A local average in the hard-core lattice gas on the CdSO₄ net

The infinite CdSO₄ net has sites A and B in each cell (x,y,z). The bonds are A–A(0,1,0), A–B, A–B(0,0,−1), B–B(1,0,0) and their translates, where a bare letter means cell 0. Each site holds n = 0 or 1 particles. The Boltzmann weight has a factor (1 − nᵢnⱼ) for each bond. Bound ⟨nᵢ⟩ on site A, averaged over the lattice's symmetries, in any periodic Gibbs state.

Bounds are rounded outwards (lower ones down, upper ones up), and the gaps between them come from the printed numbers.

Averaging over lattice symmetries keeps a state Gibbs. In a Gibbs state any finite set of free sites has Boltzmann probabilities given its boundary (the Dobrushin–Lanford–Ruelle equations), but the boundary's distribution is unknown. So any quantity's average lies between its least and greatest conditional mean, and terms that average to zero by symmetry may be added to it first. The tables give these conditional means, with one boundary state for each distinct row of means, and in each ⟨X⟩ is the wanted average. Boundary states that break an exclusion, or leave the free sites no allowed state, cannot occur and are left out.

Let site 0 = A be free, with the boundary 1 = A(0,1,0), 2 = A(0,−1,0), 3 = B, 4 = B(0,0,−1). Take X = n₀ and Y = (n₁ + n₂ + n₃ + n₄)/4. By symmetry ⟨X⟩ = ⟨Y⟩.
boundary | odds 0:1 | X | Y | X − (2/3)(X − Y) | X − (1/3)(X − Y)
0000 | 1:1 | 1/2 | 0 | 1/6 | 1/3
0001 | 1:0 | 0 | 1/4 | 1/6 | 0.083
0011 | 1:0 | 0 | 1/2 | 0.333 | 0.167
0111 | 1:0 | 0 | 3/4 | 0.500 | 0.250
1111 | 1:0 | 0 | 1 | 0.667 | 1/3
X − (2/3)(X − Y) is least at 0000 and 0001, so ⟨X⟩ ≥ 1/6. X − (1/3)(X − Y) is greatest at 0000 and 1111, so ⟨X⟩ ≤ 1/3.

Let sites 0 = B(0,0,−1) and 1 = A be free, with the boundary 2 = A(0,0,−1), 3 = B(1,0,−1), 4 = B(−1,0,−1), 5 = A(0,1,0), 6 = A(0,−1,0), 7 = B. Take X = (n₀ + n₁)/2, Y = (n₂ + n₃ + n₄ + n₅ + n₆ + n₇)/6, V = (n₀n₅ + n₀n₆ + n₁n₃ + n₁n₄)/4 and W = (n₂n₃ + n₂n₄ + n₅n₇ + n₆n₇)/4. By symmetry ⟨X⟩ = ⟨Y⟩ and ⟨V⟩ = ⟨W⟩.
boundary | odds 00:01:10 | X | Y | V | W | X − (1/2)(X − Y) + (1/3)(V − W) | X − (1/6)(X − Y) + (1/17)(V − W)
000000 | 1:1:1 | 1/3 | 0 | 0 | 0 | 1/6 | 0.278
000001 | 1:0:1 | 1/4 | 1/6 | 0 | 0 | 0.208 | 0.236
000010 | 1:0:1 | 1/4 | 1/6 | 1/8 | 0 | 0.250 | 0.243
000011 | 1:0:1 | 1/4 | 1/3 | 1/8 | 1/4 | 0.250 | 0.257
000110 | 1:0:1 | 1/4 | 1/3 | 1/4 | 0 | 0.375 | 341/1224
000111 | 1:0:1 | 1/4 | 1/2 | 1/4 | 1/2 | 0.292 | 0.277
001001 | 1:0:0 | 0 | 1/3 | 0 | 0 | 1/6 | 0.056
001011 | 1:0:0 | 0 | 1/2 | 0 | 1/4 | 1/6 | 0.069
001110 | 1:0:0 | 0 | 1/2 | 0 | 0 | 0.250 | 0.083
001111 | 1:0:0 | 0 | 2/3 | 0 | 1/2 | 1/6 | 0.082
011011 | 1:0:0 | 0 | 2/3 | 0 | 1/4 | 0.250 | 0.096
011110 | 1:0:0 | 0 | 2/3 | 0 | 0 | 0.333 | 0.111
011111 | 1:0:0 | 0 | 5/6 | 0 | 1/2 | 0.250 | 0.109
101111 | 1:0:0 | 0 | 5/6 | 0 | 3/4 | 1/6 | 0.095
111111 | 1:0:0 | 0 | 1 | 0 | 1 | 1/6 | 0.108
X − (1/2)(X − Y) + (1/3)(V − W) is least at 000000, 001001 and four other rows, so ⟨X⟩ ≥ 1/6. X − (1/6)(X − Y) + (1/17)(V − W) is greatest at 000110, so ⟨X⟩ ≤ 341/1224.

Using every such identity gives a linear program for the boundary states' probabilities. Each row below adds one set of free sites, which replaces any that it contains. Gaps are relative to |⟨nᵢ⟩|, which is 0.221 at the last row's midpoint.
region added | unknowns | ⟨nᵢ⟩ ≥ | ⟨nᵢ⟩ ≤ | gap | time
each single site | 9 | 0.166 | 0.334 | 76% | 0.02 s
B(0,0,−1), A | 21 | 0.166 | 0.267 | 46% | 0.01 s
A, A(0,1,0) | 45 | 0.166 | 0.259 | 42% | 0.03 s
A, B, A(0,0,1) | 96 | 0.176 | 0.259 | 38% | 0.06 s
A, A(0,1,0), A(0,2,0) | 156 | 0.187 | 0.259 | 33% | 0.07 s
B(0,0,−1), A, B, A(0,0,1) | 294 | 0.187 | 0.253 | 30% | 0.1 s
A, B, A(0,1,0), A(0,0,1), A(0,1,1) | 1,110 | 0.201 | 0.242 | 19% | 2 s
A, B, A(0,1,0), B(0,1,0), A(0,0,1), A(0,1,1) | 1,006 | 0.201 | 0.241 | 18% | 1 s

In row 5, the range is [0.000, 0.501] from one region and its own symmetries alone, [0.176, 0.267] with identities between single sites and [0.187, 0.259] with those between pairs. The largest shifts, in total variation, that each neighbour alone can cause in a site's distribution sum to as much as 4×1/2 = 2.00, so Dobrushin's criterion does not apply. With an added weight w^(nᵢ) for each site, row 5 gives [0.177, 0.234] at w = 4/5, [0.181, 0.244] at w = 7/8, [0.193, 0.274] at w = 8/7 and [0.196, 0.284] at w = 5/4.